Casimir bounds for Mn₁₁ as a strip of 9 edge-sharing triangles

All 11 sites are Mn³⁺ (s = 2). H = Σ J Sᵢ·Sⱼ over 19 bonds (model values, cm⁻¹):
J = 10 on 1–3, 2–4, 3–5, 4–6, 5–7, 6–8, 7–9, 8–10, 9–11
J = −8 on 1–2, 2–3, 3–4, 4–5, 5–6, 6–7, 7–8, 8–9, 9–10, 10–11
Bound E₀, the lowest of its 4.9×10⁷ energies, by splitting H into solvable pieces.

Bounds are rounded outwards (lower ones down, upper ones up). Gaps, the slack and its shares come from the printed numbers.

If H is a sum of pieces, E₀ is at least the sum of their lowest eigenvalues. S(A) sums the spins on the sites A, so S(A)² = Σ s(s+1) + 2Σ Sᵢ·Sⱼ. Two such spins of sizes a and b, coupled to c (written a ⊗ b → c), have S(A)·S(B) = [c(c+1) − a(a+1) − b(b+1)]/2. Images are under (1 11)(2 10)(3 9)(4 8)(5 7).

Minimizing each bond, E₀ ≥ −10×8×2×2 − 9×10×2×(2 + 1) = −860. That would need S₃·S(1,5) = −2×6 = −12, below its minimum −10.

A star is a site with some of its neighbours. A linear program shares the couplings among stars:
  10 S₃·S(1,5) ≥ −10×2×(4 + 1) = −100; likewise S₉·S(7,11)
  10 S₄·S(2,6) ≥ −10×2×(4 + 1) = −100; likewise S₈·S(6,10)
  −8 S₁·S₂ ≥ −8×2×2 = −32; likewise S₁₀·S₁₁
  −8 S₂·S₃ ≥ −8×2×2 = −32; likewise S₉·S₁₀
  −8 S₃·S₄ ≥ −8×2×2 = −32; likewise S₈·S₉
  −8 S₄·S₅ ≥ −8×2×2 = −32; likewise S₇·S₈
  −8 S₅·S₆ ≥ −8×2×2 = −32; likewise S₆·S₇
  10 S₅·S₇ ≥ −10×2×(2 + 1) = −60
So E₀ ≥ −2×100 − 2×100 − 2×32 − 2×32 − 2×32 − 2×32 − 2×32 − 60 = −780. Triangles such as S(1,2,3)² gain nothing. Bicliques such as S(1,4)·S(2,3) gain nothing.

S(A)², S(B)² and S(A)·S(B) commute, so mixed pieces are solvable too, bonded or not:
  −8 S₂·S(1,3) + 5 S(1,3)² is least at 2 ⊗ 1 → 3: −8×2 + 5×2 = −6 [2 images]
  10 S₄·S(2,6) ≥ −10×2×(4 + 1) = −100; likewise S₈·S(6,10)
  −8 S₄·S(3,5) + 5 S(3,5)² is least at 2 ⊗ 1 → 3: −8×2 + 5×2 = −6 [2 images]
  −8 S₆·S(5,7) + 5 S(5,7)² is least at 2 ⊗ 1 → 3: −8×2 + 5×2 = −6
Subtract the squares' s(s+1) terms, 50×6 = 300. So E₀ ≥ −2×6 − 2×100 − 2×6 − 6 − 300 = −530.

Any state's mean energy bounds E₀ from above. A collinear state with 3, 4, 7, 8, 11 down frustrates 2–3, 4–5, 6–7, 8–9, 10–11 and gives −9×40 − 5×32 + 5×32 = −360. In a coupled state Sᵢ acts as gᵢS(A) (projection theorem), with g = 1 at first. Joining A to B adds the energy K times the product S(A)·S(B), where K = Σ J gᵢgⱼ over the bonds between them:
  Align S(1,5) to 4: g = 1/2.
  Align S(2,6) to 4: g = 1/2.
  S(2,6) with S₄, 4 ⊗ 2 → 2: product (6 − 20 − 6)/2 = −10, K = 2×10×(1/2) = 10, energy −100; g scales by (20 − 10)/6 = 5/3 and −2/3.
  S(1,5) with S₃, 4 ⊗ 2 → 2: product (6 − 20 − 6)/2 = −10, K = 2×10×(1/2) = 10, energy −100; g scales by (20 − 10)/6 = 5/3 and −2/3.
  S(2,4,6) with S₁₀, 2 ⊗ 2 → 4: product (20 − 6 − 6)/2 = 4, K = 0, energy 0; g scales by 1/2 and 1/2.
  S(1,3,5) with S₉, 2 ⊗ 2 → 4: product (20 − 6 − 6)/2 = 4, K = 0, energy 0; g scales by 1/2 and 1/2.
  S(1,3,5,9) with S₇, 4 ⊗ 2 → 2: product (6 − 20 − 6)/2 = −10, K = 10×(5/12) + 10×(1/2) = 55/6, energy −275/3; g scales by (20 − 10)/6 = 5/3 and −2/3.
  S(2,4,6,10) with S₈, 4 ⊗ 2 → 2: product (6 − 20 − 6)/2 = −10, K = 10×(5/12) + 10×(1/2) = 55/6, energy −275/3; g scales by (20 − 10)/6 = 5/3 and −2/3.
  S(1,3,5,7,9) with S₁₁, 2 ⊗ 2 → 1: product (2 − 6 − 6)/2 = −5, K = 10×(5/6) = 25/3, energy −125/3; g scales by 1/2 and 1/2.
  S(1,3,5,7,9,11) with S(2,4,6,8,10), 1 ⊗ 2 → 3: product (12 − 2 − 6)/2 = 2, K = −943/162, energy −943/81.
So E₀ ≤ −2×100 − 2×275/3 − 125/3 − 943/81 = −35368/81, with S = 3.

method | certified E₀ | relative gap to −476.28
19 bonds | ≥ −860.00 | 81%
+ 87 stars | ≥ −780.00 | 64%
+ 9 triangles | ≥ −780.00 | 64%
+ 8 bicliques | ≥ −780.00 | 64%
7 pieces as above | ≥ −530.00 | 11%
SDP, ⟨O†O⟩ ≥ 0 for O linear in the spins (30 moments, <0.1 s) | ≥ −608.07 | 28%
SDP, O quadratic (820 moments, 0.9 s) | ≥ −483.60 | 1.5%
collinear | ≤ −360.00 | 24%
coupled | ≤ −436.64 | 8.3%
matrix-product state (80 multiplets kept, S = 4, 3 s) | ≤ −476.28 | 0

Uncertified ⟨Sᵢ·Sⱼ⟩, averaged over images, in the matrix-product state (coupled state in brackets): 2.64 (0.66) on 1–2, −4.52 (−4.58) on 1–3, −0.98 (0.15) on 2–3, −4.99 (−5.00) on 2–4, 1.41 (−0.12) on 3–4, −4.46 (−5.00) on 3–5, 0.05 (0.03) on 4–5, −4.49 (−4.58) on 4–6, 0.83 (0.01) on 5–6, −4.38 (−4.17) on 5–7. The last split's slack, −476.28 + 530 = 53.72, divides among its pieces by how far their means in that state (from unrounded correlations) exceed their minima:
piece | mean | minimum | share with images
−8 S₄·S(3,5) + 5 S(3,5)² | 3.7 | −6 | 36%
−8 S₂·S(1,3) + 5 S(1,3)² | 1.5 | −6 | 28%
10 S₄·S(2,6) | −94.8 | −100 | 19%
−8 S₆·S(5,7) + 5 S(5,7)² | 3.0 | −6 | 17%